NH₂⁸⁺ as an isosceles triangle with an apex of 75°: a lower bound from the local energy of a combination of Slater functions

An electron moves around these fixed nuclei, with positions (x, y, z) in bohr:
  1: charge 7 at (−0.001, 0, 0)
  2: charge 1 at (0.189, 0.146, 0)
  3: charge 1 at (0.189, −0.146, 0)
E is the ground-state energy. In atomic units, without the constant repulsion between the nuclei, H = −∇²/2 + V, where V is the sum over the nuclei of −(charge)/(distance from the nucleus). Write Δ for ∇².
A variational calculation with many Gaussians gives E ≈ −32.317 (computed). The task is to prove a lower bound without a basis set.

Terms that are alike share a coefficient, and are written as sums:
  Σ is over all the nuclei
  Σ_A is over nucleus 1
  Σ_B is over nuclei 2 and 3
  Σ_K is over the pairs (1, 2) and (1, 3), 0.24 apart
  Σ_L is over the pair (2, 3), 0.29 apart
  Σ_T is over the triple (1, 2, 3)
Inside a sum, a, b and d are the electron's distances from the first, second and third nucleus. So |∇a| = 1 and Δa = 2/a, and c = ∇a·∇b is the cosine of the angle between the directions to the two nuclei. Also r² = x² + y² + z².

For a positive function P, which may have cusps but no kink across a surface, the local energy of φ = P is
  W = Hφ/φ = V − ΔP/(2P).
For any state ψ, integration by parts gives ⟨ψ|H − W|ψ⟩ = ∫|∇ψ − ψ∇φ/φ|²/2 ≥ 0, so E ≥ inf W (Barta's inequality). If P is a linear combination of fixed functions, W ≥ a given bound is one linear constraint on the coefficients for each point, so the best bound comes from linear programs, and needs no integrals. Only a few constraints are active. Adding a multiple of f to P changes W at the rate ((V − W)f − Δf/2)/P. The sum of these rates, weighted by the active constraints' Lagrange multipliers, is the rate at which the best bound starts to change, so it gives the coefficient's sign. The exception is an f that outgrows P far away, as a negative coefficient would then make P negative. Limits are for ε → 0⁺. Where W diverges, the constraint is that its leading coefficient is not negative, and the rates are those of that coefficient. The rates use the printed coefficients. Multipliers and optimized values are only computed. The multipliers add up to 1, apart from those where W diverges, and negligible ones are left out. “Proved” means that P > 0 and W ≥ the bound were verified for all configurations by interval arithmetic on boxes, with 1/r as a coordinate far away, and with each pole bounded through its coefficient. Proved bounds are rounded down, and the gaps and their percentages come from the bounds and E as printed.

Far away, W tends to −k²/2 if P falls off as exp(−kr), so the bound can only approach E if k ≤ √(−2E) ≈ 8.04. Start with equal orbitals on all the nuclei, P = Σ(exp(−6.9a)). At a nucleus, W has a pole with coefficient 6.9/P minus the charge. For one nucleus of each kind:
  nucleus 1: P ≈ 1.383, coefficient −2.011
  nucleus 2: P ≈ 1.325, coefficient 4.208
A negative pole leaves W unbounded below, so this gives no bound.

Each new term comes from a scan of simple ones, with exponents and constants sized from the variational calculation. Every candidate in turn is added, with all the coefficients roughly optimized, and is set aside if that fails or makes them very large. One of the rest is picked by how close its bound comes to the computed E, with a penalty for a long formula. The other candidates shown are sampled afterwards, favouring those that gain, but leaving out any that beat it or nearly tie. Pairs of the candidates shown are tried too, though some may be skipped. A pair is kept only if it looks clearly better than those tried that include the term picked and have no tiny coefficient. The search also tries dropping a term that it added earlier. These tries are reported only when they are adopted.

Round 1. About 90 candidates are tried for a term βf, including these:
  f = Σ_A(exp(−6.9a)/(0.5 + a)), Δf = Σ_A((−13.8/(a(0.5 + a)) + 47.61/(0.5 + a) − 2/(a(0.5 + a)²) + 13.8/(0.5 + a)² + 2/(0.5 + a)³) exp(−6.9a)).
  f = Σ_K(exp(−5.52a − 1.38b)), Δf = Σ_K((−11.04/a − 2.76/b + 1.9044(17 + 8c)) exp(−5.52a − 1.38b)).
  f = Σ_K((a − b) exp(−6.9a)), Δf = Σ_K((2/a − 13.8(a − b)/a − 2/b + 13.8(c − 1) + 47.61(a − b)) exp(−6.9a)).
  f = exp(−6.9√(0.03 + r²)), Δf = (47.61r²/(0.03 + r²) + 6.9r²/((0.03 + r²)√(0.03 + r²)) − 20.7/√(0.03 + r²)) exp(−6.9√(0.03 + r²)).
  f = Σ_K(exp(−6.9a − 3.45b)), Δf = Σ_K((−13.8/a − 6.9/b + 11.9025(5 + 4c)) exp(−6.9a − 3.45b)).
With all the coefficients optimized again:
  f | best β | bound
  Σ_A(exp(−6.9a)/(0.5 + a)) | 5.1 | −40
  Σ_K(exp(−5.52a − 1.38b)) | no bound
  Σ_K((a − b) exp(−6.9a)) | −2.1 | −63
  exp(−6.9√(0.03 + r²)) | −1.5 | −69
  Σ_K(exp(−6.9a − 3.45b)) | no bound
Keep Σ_A(exp(−6.9a)/(0.5 + a)), so that P = Σ(exp(−6.9a)) + β Σ_A(exp(−6.9a)/(0.5 + a)).
With β = 5, E ≥ −39.8 is proved, which leaves a gap of 7.5 to the computed E.
At the optimum, the active constraint is:
  (1) (0.14, 0, 0), 0.14 from nucleus 1: multiplier 1

Round 2. About 80 candidates are tried for a term γf, including these:
  f = Σ_K(exp(−6.9a − 3.45b)).
  f = Σ_B(a exp(−6.9a)), Δf = Σ_B((2/a − 27.6 + 47.61a) exp(−6.9a)). It outgrows P far away, so γ ≥ 0.
  f = Σ_K(exp(−6.9a)/(0.2 + b)), Δf = Σ_K((−13.8/(a(0.2 + b)) + 47.61/(0.2 + b) − 2/(b(0.2 + b)²) + 13.8c/(0.2 + b)² + 2/(0.2 + b)³) exp(−6.9a)).
  f = Σ_K(exp(−5.52a − 1.38b)).
  f = Σ_K(b² exp(−6.9a)), Δf = Σ_K((6 − 13.8b²/a + 47.61b² − 27.6bc) exp(−6.9a)). It outgrows P far away, so γ ≥ 0.
  f = Σ_K((a − b) exp(−6.9a)).
With all the coefficients optimized again:
  f | rate at (1) | best γ | bound
  Σ_K(exp(−6.9a − 3.45b)) | 2.9 | 2.0 | −36.6
  Σ_B(a exp(−6.9a)) | 0.021 | no gain (meaning under about 1% of what is left to gain)
  Σ_K(exp(−6.9a)/(0.2 + b)) | 10 | 1.3 | −36.3
  Σ_K(exp(−5.52a − 1.38b)) | 2.1 | 13 | −34.0
  Σ_K(b² exp(−6.9a)) | −0.68 | no gain
  Σ_K((a − b) exp(−6.9a)) | 1.6 | 3.2 | −36.0
Keep Σ_K(exp(−5.52a − 1.38b)), so that P = Σ(exp(−6.9a)) + β Σ_A(exp(−6.9a)/(0.5 + a)) + γ Σ_K(exp(−5.52a − 1.38b)).
With γ = 13 and β = 14, E ≥ −34.02 is proved, which leaves a gap of 1.7.
At the optimum, the active constraint is:
  (1) (−0.11, 0, 0), 0.11 from nucleus 1: multiplier 1

Round 3. About 80 candidates are tried for a term δf, including these:
  f = Σ_B(a³ exp(−6.9a)), Δf = Σ_B((12a − 55.2a² + 47.61a³) exp(−6.9a)). It outgrows P far away, so δ ≥ 0.
  f = Σ_A(exp(−20a)), Δf = Σ_A((400 − 40/a) exp(−20a)).
  f = Σ_A(exp(−10a)), Δf = Σ_A((100 − 20/a) exp(−10a)).
  f = Σ_L((a − b) exp(−6.9a) + (b − a) exp(−6.9b)), Δf = Σ_L((2/a − 13.8(a − b)/a − 2/b + 13.8(c − 1) + 47.61(a − b)) exp(−6.9a) + (−2/a + 2/b − 13.8(b − a)/b + 13.8(c − 1) + 47.61(b − a)) exp(−6.9b)).
  f = Σ_L((a + b) exp(−3.45a − 3.45b)), Δf = Σ_L((2/a − 6.9(a + b)/a + 2/b − 6.9(a + b)/b − 13.8(1 + c) + 23.805(1 + c)(a + b)) exp(−3.45a − 3.45b)). It outgrows P far away, so δ ≥ 0.
  f = Σ_A(exp(−6.9a)/(0.2 + a)), Δf = Σ_A((−13.8/(a(0.2 + a)) + 47.61/(0.2 + a) − 2/(a(0.2 + a)²) + 13.8/(0.2 + a)² + 2/(0.2 + a)³) exp(−6.9a)).
  f = Σ_T(exp(−2.3a − 2.3b − 2.3d)).
The rates are left out, because not all their weighted sums are reliable.
With all the coefficients optimized again:
  f | best δ | bound
  Σ_B(a³ exp(−6.9a)) | no gain
  Σ_A(exp(−20a)) | −1.7 | −33.59
  Σ_A(exp(−10a)) | no gain
  Σ_L((a − b) exp(−6.9a) + (b − a) exp(−6.9b)) | 0.69 | −33.90
  Σ_L((a + b) exp(−3.45a − 3.45b)) | no gain
  Σ_A(exp(−6.9a)/(0.2 + a)) | −1.3 | −33.66
  Σ_T(exp(−2.3a − 2.3b − 2.3d)) | 1.9 | −33.91
Keep Σ_A(exp(−20a)), so that P = Σ(exp(−6.9a)) + β Σ_A(exp(−6.9a)/(0.5 + a)) + γ Σ_K(exp(−5.52a − 1.38b)) + δ Σ_A(exp(−20a)).
With δ = −1.7, γ = 14 and β = 14.6, E ≥ −33.63 is proved, which leaves a gap of 1.3.
At the optimum, the active constraints are:
  (1) (0.18, 0.03, 0), 0.12 from nucleus 2: multiplier 0.59
  (2) (−0.09, 0, 0), 0.089 from nucleus 1: multiplier 0.41
  (3) (ε − 0.001, 0, 0), on nucleus 1: the coefficient of 1/ε in W, multiplier 0.72

Round 4. So far k = 6.9. Try other values in P = Σ(exp(−ka)) + β Σ_A(exp(−ka)/(0.5 + a)) + γ Σ_K(exp(−0.8ka − 0.2kb)) + δ Σ_A(exp(−20a)), optimizing the coefficients for each:
  k = 5.7: −38.38
  k = 6.4: −35.22
  k = 6.9: −33.59
  k = 7.5: −34.16
  k = 8: −35.60
So k stays at 6.9.

Round 5. About 80 candidates are tried for a term ηf, including these:
  f = Σ_L(exp(−5a − 5b)), Δf = Σ_L((−10/a − 10/b + 50 + 50c) exp(−5a − 5b)).
  f = Σ_K(ab exp(−5a − 5b)), Δf = Σ_K((2a/b + 2b/a − 10a(2 + c) − 10b(2 + c) + 2c + 50ab(1 + c)) exp(−5a − 5b)).
  f = Σ_K(ab exp(−10a − 10b)), Δf = Σ_K((2a/b + 2b/a − 20a(2 + c) − 20b(2 + c) + 2c + 200ab(1 + c)) exp(−10a − 10b)).
  f = Σ_K((a + b) exp(−3.45a − 3.45b)), Δf = Σ_K((2/a − 6.9(a + b)/a + 2/b − 6.9(a + b)/b − 13.8(1 + c) + 23.805(1 + c)(a + b)) exp(−3.45a − 3.45b)). It outgrows P far away, so η ≥ 0.
With all the coefficients optimized again:
  f | rates at (1), (2), (3) | weighted sum | best η | bound
  Σ_L(exp(−5a − 5b)) | 0.79, −0.10, −0.013 | 0.42 | 1.3 | −33.29
  Σ_K(ab exp(−5a − 5b)) | −0.00012, −0.017, −0.0030 | −0.0092 | −35 | −33.40
  Σ_K(ab exp(−10a − 10b)) | 0.0065, 0.00032, −0.00089 | 0.0033 | 100 | −33.26
  Σ_K((a + b) exp(−3.45a − 3.45b)) | −0.083, −0.22, −0.033 | −0.16 | no gain
Keep Σ_K(ab exp(−10a − 10b)), so that P = Σ(exp(−6.9a)) + β Σ_A(exp(−6.9a)/(0.5 + a)) + γ Σ_K(exp(−5.52a − 1.38b)) + δ Σ_A(exp(−20a)) + η Σ_K(ab exp(−10a − 10b)).
With η = 100, δ = −1.1, γ = 7 and β = 9.6, E ≥ −33.28 is proved, which leaves a gap of 0.96.
At the optimum, the active constraints are:
  (1) (−0.09, 0, 0.12), 0.15 from nucleus 1: multiplier 0.75
  (2) (0.15, 0, 0), 0.15 from nuclei 1, 2 and 3: multiplier 0.13
  (3) (0.15, 0.1, 0), 0.060 from nucleus 2: multiplier 0.12
  (4) (ε − 0.001, 0, 0), on nucleus 1: the coefficient of 1/ε in W, multiplier 0.96

Round 6. About 80 candidates are tried for a term ζf, including these:
  f = Σ_A(a exp(−6.9a)), Δf = Σ_A((2/a − 27.6 + 47.61a) exp(−6.9a)). It outgrows P far away, so ζ ≥ 0.
  f = Σ_B(exp(−6.9a)/(0.2 + a)), Δf = Σ_B((−13.8/(a(0.2 + a)) + 47.61/(0.2 + a) − 2/(a(0.2 + a)²) + 13.8/(0.2 + a)² + 2/(0.2 + a)³) exp(−6.9a)).
  f = z² exp(−6.9√(0.03 + r²))/(0.03 + r²), Δf = (2/(0.03 + r²) − 48.3z²/((0.03 + r²)√(0.03 + r²)) − 14z²/(0.03 + r²)² + 47.61r²z²/(0.03 + r²)² + 34.5r²z²/((0.03 + r²)²√(0.03 + r²)) + 8r²z²/(0.03 + r²)³) exp(−6.9√(0.03 + r²)).
  f = Σ_A(a² exp(−20a)), Δf = Σ_A((6 − 120a + 400a²) exp(−20a)).
  f = x² exp(−6.9√(0.03 + r²))/(0.03 + r²), Δf = (2/(0.03 + r²) − 48.3x²/((0.03 + r²)√(0.03 + r²)) − 14x²/(0.03 + r²)² + 47.61r²x²/(0.03 + r²)² + 34.5r²x²/((0.03 + r²)²√(0.03 + r²)) + 8r²x²/(0.03 + r²)³) exp(−6.9√(0.03 + r²)).
  f = Σ_L(ab exp(−5a − 5b)), Δf = Σ_L((2a/b + 2b/a − 10a(2 + c) − 10b(2 + c) + 2c + 50ab(1 + c)) exp(−5a − 5b)).
With all the coefficients optimized again:
  f | best ζ | bound
  Σ_A(a exp(−6.9a)) | no gain
  Σ_B(exp(−6.9a)/(0.2 + a)) | 0.34 | −33.20
  z² exp(−6.9√(0.03 + r²))/(0.03 + r²) | no gain
  Σ_A(a² exp(−20a)) | 92 | −33.03
  x² exp(−6.9√(0.03 + r²))/(0.03 + r²) | no gain
  Σ_L(ab exp(−5a − 5b)) | −33 | −33.13
Keep Σ_A(a² exp(−20a)), so that P = Σ(exp(−6.9a)) + β Σ_A(exp(−6.9a)/(0.5 + a)) + γ Σ_K(exp(−5.52a − 1.38b)) + δ Σ_A(exp(−20a)) + η Σ_K(ab exp(−10a − 10b)) + ζ Σ_A(a² exp(−20a)).
With ζ = 90, η = 100, δ = −0.57, γ = 7 and β = 9.22, E ≥ −33.05 is proved, which leaves a gap of 0.73.

In all, P = Σ(exp(−6.9a)) + 9.22 Σ_A(exp(−6.9a)/(0.5 + a)) + 7 Σ_K(exp(−5.52a − 1.38b)) − 0.57 Σ_A(exp(−20a)) + 100 Σ_K(ab exp(−10a − 10b)) + 90 Σ_A(a² exp(−20a))
gives E ≥ −33.05. The gap is 2.3% of the binding energy, −E.